Temple and Schur bounds for Fe₄ as a sulfide-bridged chain

Sites 1, 2, 4 are Fe²⁺ (s = 2); site 3 is Fe³⁺ (s = 5/2). H = Σ J Sᵢ·Sⱼ over 3 bonds (model values, cm⁻¹):
J = 250 on 3–4
J = 220 on 2–3
J = 180 on 1–2
Bound E(S), the lowest energy of total spin S, and find the ground state's spin.

Bounds are rounded outwards (lower ones down, upper ones up), and the squared elements w and the terms of Schur's sum are rounded up. Errors and differences come from the printed numbers.

With S(…) summing spins, H is H₀ = 220 S(2,4)·S₃ plus V = 180 S₁·S₂ + 30 S₃·S₄. If S(2,4) and S(2,3,4) have spins a and b, H₀ has Kambe's levels ε = −110 a(a+1) + 110 b(b+1) − 962.5. Piece by piece,
  180 S₁·S₂ ≥ −180×2×(2 + 1) = −1080
  30 S₃·S₄ ≥ −30×2×(5/2 + 1) = −210
So V ≥ −1080 − 210 = −1290.

By Weyl, a sector's nth level is at least its nth ε − 1290; ρ is this bound for n = 2. Its first Kambe state has ⟨H⟩ = η ≥ E, where each bond of V adds J × projection factors × the dot product of the groups it joins. V's squared elements w to other states follow from 6j symbols, and only nonzero ones are listed. Temple gives E ≥ η − Σw/(ρ − η) if η < ρ. The Schur complement gives E ≥ L if L < ρ and Σ w/(ε − 1290 − L) ≤ η − L.

S = 1/2, 9 multiplets: (a, b) = (4, 3/2) at ε = −2750, (4, 5/2) at −2200, (3, 3/2) at −1870, (3, 5/2) at −1320, …
  η = −2750 + 180×(−9/2) + 30×(1/2)×(−25/2) = −3747.5, and ρ = −3490.
  To (4, 5/2) at −2200: w = 180²×1/2 = 16200
  To (3, 3/2) at −1870: w = (6×180 + 5×30)²×27/560 < 72944
  To (3, 5/2) at −1320: w = 180²×1/70 < 462.9
  Temple: E ≥ −3747.5 − 89606.9/257.5 ≥ −4095.5, worse than Weyl's −4040.
  Schur: L = −3888.7 works, as 16200/398.7 + 72944/728.7 + 462.9/1278.7 ≤ 40.64 + 100.11 + 0.37 = 141.12 ≤ 141.2.

S = 3/2, 15 multiplets: (a, b) = (4, 3/2) at ε = −2750, (3, 1/2) at −2200, (4, 5/2) at −2200, (3, 3/2) at −1870, …
  η = −2750 + 180×(−3) + 30×(1/2)×(−25/2) = −3477.5, and ρ = −3490.
  To (3, 1/2) at −2200: w = 180²×27/14 < 62486
  To (4, 5/2) at −2200: w = 180²×7/4 = 56700
  To (3, 3/2) at −1870: w = (4×180 + 5×30)²×27/560 < 36494
  To (3, 5/2) at −1320: w = 180²×1/20 = 1620
  Temple fails, as η ≥ ρ.
  Schur: L = −3856.5 works, as 62486/366.5 + 56700/366.5 + 36494/696.5 + 1620/1246.5 ≤ 170.5 + 154.71 + 52.4 + 1.3 = 378.91 ≤ 379.

S = 5/2, 18 multiplets: (a, b) = (4, 3/2) at ε = −2750, (3, 1/2) at −2200, (4, 5/2) at −2200, (3, 3/2) at −1870, …
  η = −2750 + 180×(−1/2) + 30×(1/2)×(−25/2) = −3027.5, and ρ = −3490.
  To (3, 1/2) at −2200: w = 180²×3 = 97200
  To (4, 5/2) at −2200: w = 180²×3 = 97200
  To (3, 3/2) at −1870: w = (2×180 + 15×30)²×3/560 < 3515
  To (3, 5/2) at −1320: w = 180²×3/35 < 2778
  Temple fails, as η ≥ ρ.
  Schur: L = −3758.9 works, as 97200/268.9 + 97200/268.9 + 3515/598.9 + 2778/1148.9 ≤ 361.48 + 361.48 + 5.87 + 2.42 = 731.25 ≤ 731.4.

S = 7/2, 18 multiplets: (a, b) = (4, 3/2) at ε = −2750, (4, 5/2) at −2200, (3, 3/2) at −1870, (4, 7/2) at −1430, …
  η = −2750 + 180×3 + 30×(1/2)×(−25/2) = −2397.5, and ρ = −3490.
  To (4, 5/2) at −2200: w = 180²×3 = 97200
  To (3, 3/2) at −1870: w = (4×180 − 5×30)²×27/560 < 15665
  To (3, 5/2) at −1320: w = 180²×3/35 < 2778
  Temple fails, as η ≥ ρ.
  Schur: L = −3575.5 works, as 97200/85.5 + 15665/415.5 + 2778/965.5 ≤ 1136.85 + 37.71 + 2.88 = 1177.44 ≤ 1178.

Diagonalization certifies −3820.512 ≤ E(1/2) ≤ −3820.511. Errors from that upper end, relative to η − E ≈ −3747.5 + 3820.511 = 73.011, with Schur and Ritz keeping the lowest Kambe states exactly:
  Weyl: ≥ −4040 (301%)
  Temple: ≥ −4095.5 (377%)
  1 state: ≥ −3888.7 (93%), ≤ −3747.5 (100%)
  2 states: ≥ −3863.0 (58%), ≤ −3770.6 (68%)
  3 states: ≥ −3826.0 (7.5%), ≤ −3813.5 (9.6%)
  5 states: ≥ −3820.84 (0.45%), ≤ −3819.97 (0.74%)
  8 states: ≥ −3820.514 (<0.01%), ≤ −3820.508 (<0.01%)
Second-order perturbation theory, −3747.5 − 16200/550 − 72944/880 − 462.9/1430 ≈ −3860.2, is too low by 54% of η − E.

For other spins Weyl gives E(9/2) ≥ −3490 from (4, 5/2), E(11/2) ≥ −2720 from (4, 7/2), E(13/2) ≥ −1730 from (4, 9/2), and no less for the rest. That leaves S = 1/2 and 3/2 open. With every sector diagonalized, E(1/2) ≤ −3820.511 and any other spin has E ≥ −3643.22, so 1/2 is lowest, by at least 177.291 cm⁻¹.